A renormalized lower bound for the spin-1 XYZ chain with single-ion anisotropy

Each site n ∈ ℤ has a spin Sₙ of length 1 (ħ = 1), and

H = Σₙ [−SˣₙSˣₙ₊₁ − 0.25 SʸₙSʸₙ₊₁ + 0.5 SᶻₙSᶻₙ₊₁ + 2 (Sᶻₙ)²].

Bound the ground-state energy per site, e, by consistent marginals that a matrix-product tensor compresses.

Bounds are rounded outwards (lower ones down, upper ones up). Gaps come from the printed numbers.

Take the matrix-product state with A(+) = [[−8, −6], [−6, 6]], A(0) = [[25, −3], [−3, 13]] and A(−) = [[−8, −6], [−6, 6]]. On the entries 11, 12, 22 of a symmetric M, its transfer map M → ΣAMAᵀ is [[753, 42, 81], [21, 310, −111], [81, −222, 241]], with leading eigenvalue 765.58. Contracting with the fixed point [[0.869, 0.008], [0.008, 0.131]] (shown rounded) on both sides gives ⟨SˣₙSˣₙ₊₁⟩ = 0.66697, ⟨SʸₙSʸₙ₊₁⟩ = 0.00000, ⟨SᶻₙSᶻₙ₊₁⟩ = 0.00000 and ⟨(Sᶻₙ)²⟩ = 0.19731, so e ≤ −0.2723. Bond dimension χ = 48 gives e ≤ −0.2960. The best product state found has −0.2500, which puts the correlation energy at about 0.0460. Gaps to −0.2960, in brackets below, are fractions of that.

Minimizing the energy over density matrices of a window whose left and right marginals agree gives e ≥ −0.488 on 2 sites (417%), −0.362 on 3 (143%), −0.332 on 4 (78%) and −0.319 on 5 (50%), the last in 2 s.

Beyond four sites, keep only ω = (1⊗W⊗1)ρ(1⊗W⊗1)ᵀ, of side 9χ², where W sends the inner spins to the product of their matrices: ++ → [[100, 12], [12, 72]], +0 → [[−182, −54], [−168, 96]], +− → [[100, 12], [12, 72]], 0+ → [[−182, −168], [−54, 96]], 00 → [[634, −114], [−114, 178]], 0− → [[−182, −168], [−54, 96]], −+ → [[100, 12], [12, 72]], −0 → [[−182, −54], [−168, 96]], −− → [[100, 12], [12, 72]], and so on. If R and L multiply in one more spin's matrix on the right and on the left, the next length's ω′ ⪰ 0 has tr_right ω′ = (1⊗R)ω(1⊗R)ᵀ and tr_left ω′ = (L⊗1)ω(L⊗1)ᵀ. The state is also averaged over the rotation by π about z and the rotation by π about x, which the four-site ρ must respect. The true state meets all these conditions whatever the tensor, so each entry below is a lower bound on e. A column ends when it stalls, closes the gap or reaches a preset length.

sites | side of ρ | the tensor above | a χ = 3 tensor with energy −0.2947
6 | 729 | −0.312 (35%), 0.3 s | −0.312 (35%), 2 s
8 | 6561 | −0.3048 (19%), 0.4 s | −0.3046 (19%), 5 s
12 | 3¹² | −0.3002 (9.1%), 0.8 s | −0.2999 (8.5%), 11 s
16 | 3¹⁶ | −0.2987 (5.9%), 0.7 s | −0.2984 (5.2%), 18 s
24 | 3²⁴ | −0.2978 (3.9%), 2 s | −0.2976 (3.5%), 33 s
32 | 3³² | −0.29761 (3.5%), 2 s | not run

Compression leaves a gap of 0.0016 at best in this table, 14 times smaller than the 0.0230 of five full sites. A random χ = 2 tensor gives −0.316 (43%) on 12 sites. Altogether −0.2976 ≤ e ≤ −0.2960. The lower bound comes from the table's entry for 24 sites and χ = 3, and the upper from the state with χ = 48, by separate certificates that are not printed.

uncertified mean | optimum on 24 sites, χ = 3 | a trial state of large χ
SˣₙSˣₙ₊₁ | 0.6214 | 0.6144
SʸₙSʸₙ₊₁ | 0.1147 | 0.1151
SᶻₙSᶻₙ₊₁ | −0.0347 | −0.0343
(Sᶻₙ)² | 0.1850 | 0.1821